Closing an energy window from both sides: 7 electrons in 7 orbitals of the radical N#C[CH]O

The radical C₂H₂NO (SMILES N#C[CH]O, with its heavy atoms numbered from the left). Bond lengths in Å: N–C2 1.16; C2–C3 1.37; C3–H5 1.08. We keep 7 electrons in 7 localized ROHF/6-31G* orbitals of the doublet, and freeze the other 22. Filled in the mean field: 1 = σ(C2–C3), 2 = σ(C3–H5), 3 = π(N–C2). Half filled: 4 = p(N) − p(C3). Empty: 5 = π*(N–C2–C3), 6 = σ*(C3–H5), 7 = σ*(C2–C3).

H = Σ h_pq E_pq + ½ Σ (pq|rs)(E_pq E_rs − δ_qr E_ps), where E_pq = a_p†a_q + b_p†b_q, and a and b annihilate up and down electrons. Our bounds are for this finite model, defined by these rounded integrals, with h_pq = h_qp, (pq|rs) = (qp|rs) = (rs|pq) and all others zero. Repulsion integrals under 12 were replaced by their mean field. All energies are in millihartree.
h11 = −3718, h22 = −3135, h33 = −2518, h44 = −2615, h55 = −2253, h66 = −2186, h77 = −2496, h12 = −125, h16 = −37, h17 = 99, h26 = −344, h27 = 90, h34 = 256, h35 = 254, h45 = 134, h67 = 65
(11|11) = 759, (11|22) = 406, (11|33) = 394, (11|44) = 461, (11|55) = 455, (11|66) = 408, (11|77) = 697, (22|22) = 711, (22|33) = 229, (22|44) = 427, (22|55) = 283, (22|66) = 651, (22|77) = 444, (33|33) = 507, (33|44) = 305, (33|55) = 489, (33|66) = 226, (33|77) = 387, (44|44) = 453, (44|55) = 349, (44|66) = 414, (44|77) = 471, (55|55) = 508, (55|66) = 277, (55|77) = 455, (66|66) = 651, (66|77) = 444, (77|77) = 698
(12|12) = 13, (13|13) = 25, (14|14) = 44, (15|15) = 26, (16|16) = 17, (17|17) = 149, (24|24) = 33, (26|26) = 157, (27|27) = 23, (34|34) = 54, (35|35) = 122, (37|37) = 13, (45|45) = 73, (46|46) = 21, (47|47) = 27, (57|57) = 32, (67|67) = 23
(11|16) = −12, (11|26) = 99, (11|27) = −35, (11|34) = −76, (11|35) = −103, (11|45) = −31, (22|12) = 20, (22|16) = 28, (22|17) = −84, (22|26) = 16, (22|34) = −67, (22|35) = −21, (22|45) = −97, (33|17) = 68, (33|26) = 32, (33|27) = −20, (33|34) = 56, (33|45) = 79, (44|17) = −68, (44|26) = 92, (44|34) = −53, (44|45) = −69, (55|17) = 66, (55|26) = 50, (55|27) = −20, (55|34) = 27, (55|35) = −21, (55|45) = 55, (66|12) = 13, (66|16) = 21, (66|17) = −89, (66|34) = −65, (66|35) = −20, (66|45) = −93, (77|26) = 113, (77|27) = −25, (77|34) = −72, (77|35) = −96, (77|45) = −49
(12|16) = 13, (12|17) = −13, (12|67) = −12, (13|14) = −27, (13|15) = −19, (13|37) = 12, (13|57) = −26, (14|24) = 19, (14|46) = 14, (14|47) = −25, (14|57) = 28, (15|37) = −17, (15|57) = 21, (16|67) = −16, (17|26) = −38, (17|34) = 22, (17|35) = −47, (17|45) = 59, (24|25) = −17, (24|46) = 23, (24|47) = −14, (24|56) = −12, (25|46) = −12, (26|34) = −20, (26|45) = −31, (27|67) = 18, (34|35) = 52, (34|45) = 50, (35|45) = 24, (37|57) = −14

We want a narrow window on the energy E of the lowest doublet. Is the lower bound or the trial state more at fault? The variational 2-RDM (two-electron reduced density matrix) lower bound, or bootstrap, is a semidefinite program. Its unknowns are the one- and two-body moments (expectation values), and it minimizes ⟨H⟩ under conditions that the true state meets. The moments that it finds, the minimizer, need not be those of any state. They can be taken real, and averaged over spin rotations and the changes of orbitals' signs that leave H unchanged. For an open shell, averaging over rotations makes the program smaller but the bound weaker. We start with the sum rules ⟨N⟩ = 7, ⟨E_pq N⟩ = 7⟨E_pq⟩ and ⟨S²⟩ = ¾, and with ⟨O†O⟩ ≥ 0 for every O that removes two electrons (the P condition), adds two (Q) or moves one (G). At each step we try further conditions, going on to larger ones, up to a limit, if none gains much. We shortlist them by their results, and from that list keep the cheapest that gains at least half as much as the best. We then try some larger trial states, and take the smallest that would gain more than that condition did. As if full CI were out of reach, we allow at most 666 coefficients.

For orbital 1, say, n1 = E11, m1 = 2 − n1, q1 = n1 − 1, S1 is its spin, and z1, s1 and d1 project on zero, single and double occupation. A configuration lists the number of electrons in each orbital. The upper bound comes from a cheap configuration-interaction (CI) trial state, here CI in the configurations 2221000, 2201200, 2021020, 0221002, 2211100, 1220101, 1211101 and 2202100, at −13138.084. Its main configurations, with their weights rounded down, are 2221000 95.7%, 2201200 1.4%, 2211100 1.1%, 2021020 0.67%, 2202100 0.38%, 0221002 0.29%. We start from the minimizer's likeliest configuration, and add others, now and later, in order of their gains in perturbation theory. Numbers are computed in floating point unless they are called proved. Proved bounds are rounded outwards. Unproved energies and gains can be off by 1 in their last digit, as we round them so that they add up. Working uses the printed numbers, an expectation value given without working uses the unrounded moments, and a 0 may be a small number rounded.

Step 1. P, Q and G give −13162.630, which leaves a gap of 24.546. We show a few of the moments, rounded, in units of 10⁻⁴. We mostly pick ones that differ a lot from the trial state's, or that a test below depends on.
moment | meaning | trial state | minimizer
m3 | holes in π(N–C2) | 497 | 736
z1 | σ(C2–C3) empty | 30 | 57
n5n6 | electrons in π*(N–C2–C3) times electrons in σ*(C3–H5) | 0 | 285
S1·S5 | spin correlation of σ(C2–C3) and π*(N–C2–C3) | 3 | 23
S1·S7 | spin correlation of σ(C2–C3) and σ*(C2–C3) | −18 | −43
E53 | an electron from π(N–C2) to π*(N–C2–C3) | −50 | −43
E71 | an electron from σ(C2–C3) to σ*(C2–C3) | −1 | −13
Against the trial state, the minimizer changes the terms of H that move no electrons by +30.37. Among the others, it saves most on moving an electron from π(N–C2) to π*(N–C2–C3) (−5.29), then an electron from σ(C2–C3) to σ*(C2–C3) (−4.77), then two electrons from σ(C2–C3) and σ(C3–H5) to σ*(C3–H5) and σ*(C2–C3) (−4.66).

Erdahl's T1 condition is ⟨O†O + OO†⟩ ≥ 0 for any sum O of products of three annihilators. The three-body terms cancel. T2 is like T1, but for products of a creator followed by two annihilators. The negative eigenvalues of the whole T1 matrix, over spin orbitals, add up to −2356 in those units, with most weight on products of the orbitals 345 (8%), 246 (8%), 147 (6%) and 135 (5%). Those of T2 add up to −11008, led by 5†45 (3%), 5†35 (3%), 5†36 (3%) and 4†35 (3%).

To find the numbered tests, we scan thousands of simple inequalities at the minimizer, and pick a few that it breaks, favouring short ones with a large estimated gain.

(1) The spin of π*(N–C2–C3) can couple to σ(C2–C3) only while that holds one electron, and S1·S5 is −¾ in a singlet and ¼ in a triplet. So S1·S5 ≤ ¼ s1.
⟨¼ s1 − S1·S5⟩ = ¼(57) − 23 = −8.75, which is impossible. The trial state gives 4.3.

(2) W = S1·S7 − S1·S5 vanishes unless σ(C2–C3) has an unpaired electron. If only orbital 7 has one too, W ≥ −¾, and if only 5 has, W ≥ −¼. If both have, W is 0 in the quartet and ±½√3 in the doublets. So, rounding down, W ≥ −⅞ s1.
⟨⅞ s1 + S1·S7 − S1·S5⟩ = ⅞(57) + (−43) − 23 ≈ −16.1, which is impossible. The trial state gives 5.9. Mixing in 16.1/22 ≈ 73% of the trial state would repair it, so alone it can close at most that much of the gap.

Braces limit O to some orbitals. We can ask that a few orbitals have a positive reduced density matrix, with only the electron numbers and spins that the other orbitals can complete. Its higher moments are new unknowns, shared with any other condition on those orbitals.
A condition's cost is its number of Lagrange multipliers: one for an equation or inequality, and r(r + 1)/2 for each spin block with r rows, which makes 3724 for P, Q and G. Its least eigenvalue is that of its matrix at the current minimizer, in the moments' units, with a row for each distinct product of operators. Its gain is the rise in the bound when we add it and solve again. A density matrix has a row for each allowed state. Higher moments are chosen to make the least eigenvalue as large as possible, even where kept conditions share them.
To search for good orbitals for a type of condition, we estimate the gains of many choices, solve with up to three of the most promising, and list the best. Other candidates may just take the orbitals of a numbered test. In all we solve with 13 conditions, and list 8.
condition | cost | least eigenvalue | gain
(2) alone | 1 | – | 0.093
density matrix of {1,5} | 15 | −4.1 | 0.045
density matrix of {3,4} | 15 | −8.3 | 0.057
T1 on {3,4,5} | 37 | −61 | 1.318
T2 on {5,6} | 39 | −13 | 0.014
(1) for every choice of orbitals | 42 | – | 0.250
(2) for every choice of orbitals | 210 | – | 0.218
density matrices of {1,5,7} and {3,4,5} | 210 | −6.7 | 2.255
We keep T1 on {3,4,5}, and the gap falls to 23.228.

We can also lower the upper bound. The trial state has 14 coefficients, one for each spin-adapted configuration, and we try some with more.
trial state | coefficients | fall in energy
CISD (up to two electrons moved from 2221000) | 169 | 8.492
multireference CISD (up to two electrons moved from 2221000 or 2201200) | 274 | 9.486
CISDT (up to three electrons moved from 2221000) | 465 | 9.767
CI with at most three singly occupied orbitals | 560 | 5.634
We move to CISD (up to two electrons moved from 2221000), at −13146.576, and the gap falls to 14.736.

Step 2.
moment | meaning | trial state | minimizer
z2 | σ(C3–H5) empty | 68 | 111
m2n5 | holes in σ(C3–H5) times electrons in π*(N–C2–C3) | 7 | 297
m3n6 | holes in π(N–C2) times electrons in σ*(C3–H5) | 3 | 259
n5n6 | electrons in π*(N–C2–C3) times electrons in σ*(C3–H5) | 4 | 298
E62² | a pair from σ(C3–H5) to σ*(C3–H5) | −1575 | −1852

The negative eigenvalues of T1 add up to −2221, led by 246 (9%), 147 (8%), 157 (4%) and 256 (4%). Those of T2 add up to −10386, led by 5†36 (3%), 4†26 (3%), 3†25 (3%) and 2†24 (2%).

(3) An odd number of electrons in σ(C3–H5), π(N–C2) and σ*(C3–H5) leaves a net spin. With Y = m2 + m3 − n6 − 1 and T = S2 − S3 + S6, Y + 2Tz is odd, so its square is at least 1, and averaging over rotations gives 3Y² + 4T² ≥ 3.
⟨Y²⟩ = ⟨1 − m2 − m3 + 3 n6 + 2 z2 + 2 z3 + 2 d6 + 2 m2m3 − 2 m2n6 − 2 m3n6⟩ = 10000 − 230 − 713 + 3(219) + 2(111) + 2(208) + 2(98) + 2(249) − 2(429) − 2(259) = 9670
⟨T²⟩ = ⟨¾ s2 + ¾ s3 + ¾ s6 − 2 S2·S3 + 2 S2·S6 − 2 S3·S6⟩ = ¾(7) + ¾(296) + ¾(23) − 2(4) + 2(−4) − 2(24) = 180.5
⟨3Y² + 4T² − 3⟩ = 3(9670) + 4(180.5) − 30000 = −268, which is impossible. The trial state gives 140.

(4) The spin of σ(C3–H5) can't pair fully with σ(C2–C3) and orbital 4 at once. They have spin j ≤ 1, and its product with a spin ½ is at least −(j + 1)/2. So S2·(S1 + S4) ≥ −s2.
⟨s2 + S1·S2 + S2·S4⟩ = 7 + (−6) + (−16) = −15, which is impossible. The trial state gives 21.5.

T2′ extends T2 by letting each of its two squares add its own single annihilators, on any of the same orbitals, to O.
We solve with 15 conditions, and list 9.
condition | cost | least eigenvalue | gain
T1 on {1,5,7} | 37 | −8.7 | 0.324
T2′ on {3,6} | 81 | −25 | 0.032
density matrix of {1,2,4} | 105 | −2.3 | 0.339
density matrix of {1,5,7} | 105 | −1.0 | 0.623
(4) for every choice of orbitals | 105 | – | 0.088
(3) for every choice of orbitals | 105 | – | 0.228
density matrix of {2,3,6} | 105 | −2.9 | 0.254
density matrices of {1,5,7} and {3,4,5} | 210 | −1.0 | 0.937
density matrices of {1,4,7}, {1,5,7} and {2,4,6} | 315 | −1.4 | 1.795
We keep the density matrices of {1,5,7} and {3,4,5}, and the gap falls to 13.799.

trial state | coefficients | fall in energy
the same CI with 2011120, 2001220 and 0211102 added | 174 | 0.837
the same CI with 2011120, 2001220, 0211102, 0201202, 1210201, 0021022, 1202101 and 1111111 added | 194 | 1.507
multireference CISD (up to two electrons moved from 2221000 or 2211100) | 319 | 1.086
multireference CISD (up to two electrons moved from 2221000, 2211100 or 2201200) | 352 | 1.659
We move to the same CI with 2011120, 2001220, 0211102, 0201202, 1210201, 0021022, 1202101 and 1111111 added, at −13148.083, and the gap falls to 12.292.

Step 3.
moment | meaning | trial state | minimizer
m1m3 | holes in σ(C2–C3) times holes in π(N–C2) | 26 | 124
m2n6 | holes in σ(C3–H5) times electrons in σ*(C3–H5) | 308 | 436
m3n6 | holes in π(N–C2) times electrons in σ*(C3–H5) | 10 | 289
n5n6 | electrons in π*(N–C2–C3) times electrons in σ*(C3–H5) | 12 | 308
E62² | a pair from σ(C3–H5) to σ*(C3–H5) | −1656 | −1855
Against the trial state, the minimizer changes the terms of H that move no electrons by +14.30. Among the others, it saves most on moving a pair from σ(C3–H5) to σ*(C3–H5) (−3.12), then a pair from σ(C2–C3) to σ*(C2–C3) (−2.77), then two electrons from σ(C2–C3) and orbital 4 to π*(N–C2–C3) and σ*(C2–C3) (−2.68).

The negative eigenvalues of T1 add up to −2112, led by 246 (10%), 147 (8%), 336 (4%) and 255 (4%). Those of T2 add up to −9846, led by 5†36 (4%), 3†25 (3%), 4†26 (3%) and 2†24 (3%).

(5) An odd number of electrons in σ(C3–H5), orbital 4 and σ*(C3–H5) leaves a net spin. With Y = m2 − q4 − n6 and T = S2 + S4 + S6, Y + 2Tz is odd, so 3Y² + 4T² ≥ 3.
⟨Y²⟩ = ⟨1 + m2 + n6 + 2 z2 − s4 + 2 d6 − 2 m2q4 − 2 m2n6 + 2 q4n6⟩ = 10000 + 230 + 224 + 2(111) − 9836 + 2(103) − 2(22) − 2(436) + 2(19) = 168
⟨T²⟩ = ⟨¾ s2 + ¾ s4 + ¾ s6 + 2 S2·S4 + 2 S2·S6 + 2 S4·S6⟩ = ¾(8) + ¾(9836) + ¾(18) + 2(−20) + 2(−4) + 2(−13) = 7322.5
⟨3Y² + 4T² − 3⟩ = 3(168) + 4(7322.5) − 30000 = −206, which is impossible. The trial state gives 35. So alone it can close at most 206/241 ≈ 85% of the gap.

(6) This tests the amplitude for moving two electrons from σ(C2–C3) and π*(N–C2–C3) to π(N–C2) and σ*(C2–C3) with the T2 operators u = E37a1, v = E31a7 and w = E57a7, writing (u,v) for ⟨u†v + vu†⟩.
(u,u) = ⟨m1 − ½ m1m3 − ½ m1n7 + ½ m3n7 − 2 S3·S7⟩ = 169 − ½(124) − ½(273) + ½(111) − 2(16) = −6, which is already impossible
(v,v) = ⟨m1 − ½ m1m3 − ½ m1n7 + ½ m3n7 − 2 S1·S3⟩ = 169 − ½(124) − ½(273) + ½(111) − 2(−11) = 48
(w,w) = ⟨½ n5 + d7 − ½ n5n7⟩ = ½(620) + 56 − ½(132) = 300
(u,v) = ⟨−½ m1 + ¼ m1m3 + ¼ m1n7 − ¼ m3n7 + S1·S3 − S1·S7 + S3·S7⟩ = −½(169) + ¼(124) + ¼(273) − ¼(111) + (−11) − (−35) + 16 = 27
(u,w) = ⟨−½ E31E75 − ½ E71E35⟩ = −½(244) − ½(−90) = −77
(v,w) = ⟨½ E31E75⟩ = ½(244) = 122
For O = 4u − 3v + 2w, (O,O) = 16(−6) + 9(48) + 4(300) − 24(27) + 16(−77) − 12(122) = −1808, which is impossible. The trial state gives 480.

Three sets in braces give the orbitals for each of O's three factors.
We solve with 11 conditions, and list 7.
condition | cost | least eigenvalue | gain
(5) alone | 1 | – | 0.081
T2 on {3,5}†{7}{1,7} | 24 | −24 | 0.438
(5) for every choice of orbitals | 35 | – | 0.222
T1 on {1,3,5,7} | 220 | −23 | 1.224
density matrices of {1,4,7}, {1,5,7} and {2,4,6} | 315 | −1.5 | 1.276
density matrices of {1,2,4}, {1,4,7} and {2,4,6} | 315 | −2.4 | 1.521
T2 on {1,4,7} | 423 | −15 | 0.555
We keep T1 on {1,3,5,7}, and the gap falls to 11.068.

trial state | coefficients | fall in energy
the same CI with 2012020, 2002120 and 2101210 added | 198 | 0.236
the same CI with 2012020, 2002120, 2101210, 1020121, 1201201, 1011121, 2102110 and 1101211 added | 214 | 0.474
multireference CISD (up to two electrons moved from 2221000, 2211100 or 2201200) | 352 | 0.152
The condition gained more, so the trial state stays.

Step 4.
moment | meaning | trial state | minimizer
m3n6 | holes in π(N–C2) times electrons in σ*(C3–H5) | 10 | 259
n5n6 | electrons in π*(N–C2–C3) times electrons in σ*(C3–H5) | 12 | 274
S2·S5 | spin correlation of σ(C3–H5) and π*(N–C2–C3) | 1 | 18
S3·S6 | spin correlation of π(N–C2) and σ*(C3–H5) | 0 | 26
E62² | a pair from σ(C3–H5) to σ*(C3–H5) | −1656 | −1870

The negative eigenvalues of T1 add up to −1939, led by 246 (10%), 147 (9%), 236 (5%) and 256 (5%). Those of T2 add up to −8741, led by 4†26 (3%), 2†24 (3%), 5†36 (3%) and 6†46 (3%).

(7) Let T = S2 + S6, the spin of σ(C3–H5) and σ*(C3–H5), and R = S − T. They must couple to spin ½, so T·S = ½(S² + T² − R²) is 0 if T² = 0, and otherwise has these ranges: T² = ¾, −¼ to ¾; T² = 2, −½ to 1. So T² − T·S ≥ 0.
⟨T·R⟩ = ⟨S1·S2 + S2·S3 + S2·S4 + S2·S5 + S2·S7 + S1·S6 + S3·S6 + S4·S6 + S5·S6 + S6·S7⟩ = −7 + 7 + (−17) + 18 + 4 + 11 + 26 + (−14) + 13 + (−4) = 37
With T·S = T² + T·R, ⟨T² − T·S⟩ = ⟨−T·R⟩ = −37, which is impossible. The trial state gives 15.4. So alone it can close at most 37/52.4 ≈ 71% of the gap.

We solve with 10 conditions, and list 6.
condition | cost | least eigenvalue | gain
(7) alone | 1 | – | 0.255
(7) for every choice of orbitals | 21 | – | 0.255
density matrix of {1,2,6} | 105 | −1.8 | 0.558
density matrices of {1,2,4}, {1,4,7} and {2,4,6} | 315 | −2.5 | 1.025
density matrices of {1,2,4}, {1,2,6}, {1,2,7} and {2,4,6} | 420 | −2.5 | 1.386
T1 on {1,2,4,6,7} | 875 | −40 | 2.968
We keep T1 on {1,2,4,6,7}, and the gap falls to 8.100.

trial state | coefficients | fall in energy
the same CI with 2012020, 2002120 and 2101210 added | 198 | 0.236
the same CI with 2012020, 2002120, 2101210, 1020121, 1201201, 1011121, 2102110 and 1101211 added | 214 | 0.474
multireference CISD (up to two electrons moved from 2221000, 2211100 or 2201200) | 352 | 0.152
The condition gained more, so the trial state stays.

We stop here, at our limit of four steps.

These four additions cost 1342. Leaving out each addition in turn would lose 0.000, 0.566, 0.620 and 2.968. So T1 on {3,4,5} could now be dropped. For comparison, with the last trial state, P, Q and G would leave 3.888 with all of T1 at a cost of 6958, or 1.127 with all of T2′ at a cost of 74781.

For the member of the multiplet with Sz = S, which S₊ annihilates, instead of the average over rotations, P, Q and G alone would cost 10675 and leave an energy gap of 6.797.

For the conditions that we kept, the Lagrange multipliers write H as a constant plus terms with nonnegative expectation values (a sum-of-squares certificate, too long to print). Rounding them and the trial state, checking in exact arithmetic and rounding the result outwards proves −13156.183 ≤ E ≤ −13148.082.
Evaluating the certificate in the trial state shows where the remaining gap is, rounded so as to add up: 0.558 in P, 1.035 in Q, 3.858 in G, 0.015 in T1 on {3,4,5}, 0.822 in the density matrices of {1,5,7} and {3,4,5}, 0.490 in T1 on {1,3,5,7} and 1.322 in T1 on {1,2,4,6,7}. Full CI, which is affordable here, gives −13148.837, so 0.754 of the gap is the trial state's own error.